(A + E)⊗e pseudo-Jahn–Teller model with a state-dependent frequency and anharmonicity: sixth level of a sector

A level |s⟩ (σz = −1) and two degenerate levels |i⟩ (σz = +1) are mixed by two degenerate vibrations aᵢ. Their number of quanta, N = Σaᵢ†aᵢ, has no cut-off, and in units of one quantum
H = N + 0.5σz − 0.25σzN + 0.05N(N − 1) + 0.8Σᵢ(|s⟩⟨i| + |i⟩⟨s|)(aᵢ + aᵢ†).
Enclose the sixth-lowest eigenvalue E among the states that H connects to |s⟩ with no quanta.

Bounds are rounded outwards (lower ones down, upper ones up). Gaps come from the printed numbers.

Rotations and reflections leave one state for each N: (Σaᵢ†²)ʲ on the starting state for N = 2j, and Σaᵢ†|i⟩⟨s| on that for N = 2j+1. Raising an |s⟩ state gives Σaᵢaᵢ† = N + 2 as the squared norm, and lowering it gives N. In this chain d(n) = ⟨n|H|n⟩ and β(n) = ⟨n−1|H|n⟩², counting sites from 0.
d(2j) = 2j − 0.5 + 0.25(2j) + 0.05(2j)(2j−1) = 0.2j² + 2.4j − 0.5, β(2j) = 0.64(2j).
d(2j+1) = (2j+1) + 0.5 − 0.25(2j+1) + 0.05(2j+1)(2j) = 0.2j² + 1.6j + 1.25, β(2j+1) = 0.64(2j+2).
Thus d = −0.5, 1.25, 2.1, 3.05, 5.1, 5.25, 8.5, 7.85, … and β = 0, 1.28, 1.28, 2.56, 2.56, 3.84, 3.84, 5.12, ….

For any weight q > 0, a link can lower the energy by at most qψ(n)² + (β/q)ψ(n−1)², by a completed square. So H ≥ diag R, with R(n) = d(n) − q(n) − β(n+1)/q(n+1) and q(0) = 0. For the tail, q(2j) = 0.625(2j) and q(2j+1) = 0.4(2j+2) give
R(2j) = 0.2j² + 2.4j − 0.5 − 0.625(2j) − 1.6 = 0.2j² + 1.15j − 2.1,
R(2j+1) = 0.2j² + 1.6j + 1.25 − 0.4(2j+2) − 1.024 = 0.2j² + 0.8j − 0.574.
Beyond site 11, R(n) ≥ R(13) = 11.426 ≥ x = 5.57, so there the pivots of H − x, eliminated inwards by p(n) = d(n) − x − β(n+1)/p(n+1), are at least q(n). From q(12) = 7.5, rounding down:
p(11): 8.68 − 7.68/7.5 → 7.656
p(10): 10.93 − 7.68/7.656 → 9.926
p(9): 5.28 − 6.4/9.926 → 4.635
p(8): 6.73 − 6.4/4.635 → 5.349
p(7): 2.28 − 5.12/5.349 → 1.322
p(6): 2.93 − 5.12/1.322 → −0.943
p(5): −0.32 + 3.84/0.943 → 3.752
p(4): −0.47 − 3.84/3.752 → −1.494
p(3): −2.52 + 2.56/1.494 → −0.807
p(2): −3.47 + 2.56/0.807 → −0.298
p(1): −4.32 + 1.28/0.298 → −0.025
p(0): −6.07 + 1.28/0.025 → 45.13
With five negative pivots, Sylvester's law of inertia allows at most five levels below x, so E ≥ 5.57.

Cutting the chain after site 11 can only raise each level (Ritz). At x = 5.572, rounding up:
p(11): 8.678 → 8.678
p(10): 10.928 − 7.68/8.678 → 10.044
p(9): 5.278 − 6.4/10.044 → 4.641
p(8): 6.728 − 6.4/4.641 → 5.349
p(7): 2.278 − 5.12/5.349 → 1.321
p(6): 2.928 − 5.12/1.321 → −0.947
p(5): −0.322 + 3.84/0.947 → 3.733
p(4): −0.472 − 3.84/3.733 → −1.5
p(3): −2.522 + 2.56/1.5 → −0.815
p(2): −3.472 + 2.56/0.815 → −0.33
p(1): −4.322 + 1.28/0.33 → −0.443
p(0): −6.072 + 1.28/0.443 → −3.182
Six are negative, so E < 5.572.

Likewise, with more digits and enough sites to converge, for levels 1 to 7:
level | uncoupled | lower | upper
1 | −0.5 | −1.1663 | −1.1662
2 | 1.25 | 0.3340 | 0.3341
3 | 2.1 | 1.7848 | 1.7849
4 | 3.05 | 2.8640 | 2.8641
5 | 5.1 | 4.2473 | 4.2474
6 | 5.25 | 5.5710 | 5.5711
7 | 7.85 | 7.2321 | 7.2322
Levels 3 and 4 stay at least 1.07 apart.

Levels 5 to 7 have the mean spacing D ≈ 1.49. Each row is a separate certificate, whose pivots keep more digits than the worked ones.
last site kept | lower (pivots) | upper (chain cut there) | gap/D | time
5 | 3.15 (tail) | 7.48 | 2.9 | 4 ms
6 | 3.62 (tail) | 6.87 | 2.2 | 3 ms
8 | 5.55 | 5.67 | 0.081 | 3 ms
10 | 5.5699 | 5.5723 | 0.0016 | 3 ms
12 | 5.5710038 | 5.5710138 | 6.7e-6 | 5 ms
14 | 5.571009420 | 5.571009435 | 1.0e-8 | 5 ms
(tail): set by the least R further out.

The uncertified eigenvector's largest weights are 44% on site 7, 15% on site 6 and 13% on site 4, with ⟨N⟩ ≈ 5.93 and ⟨σz⟩ ≈ 0.226.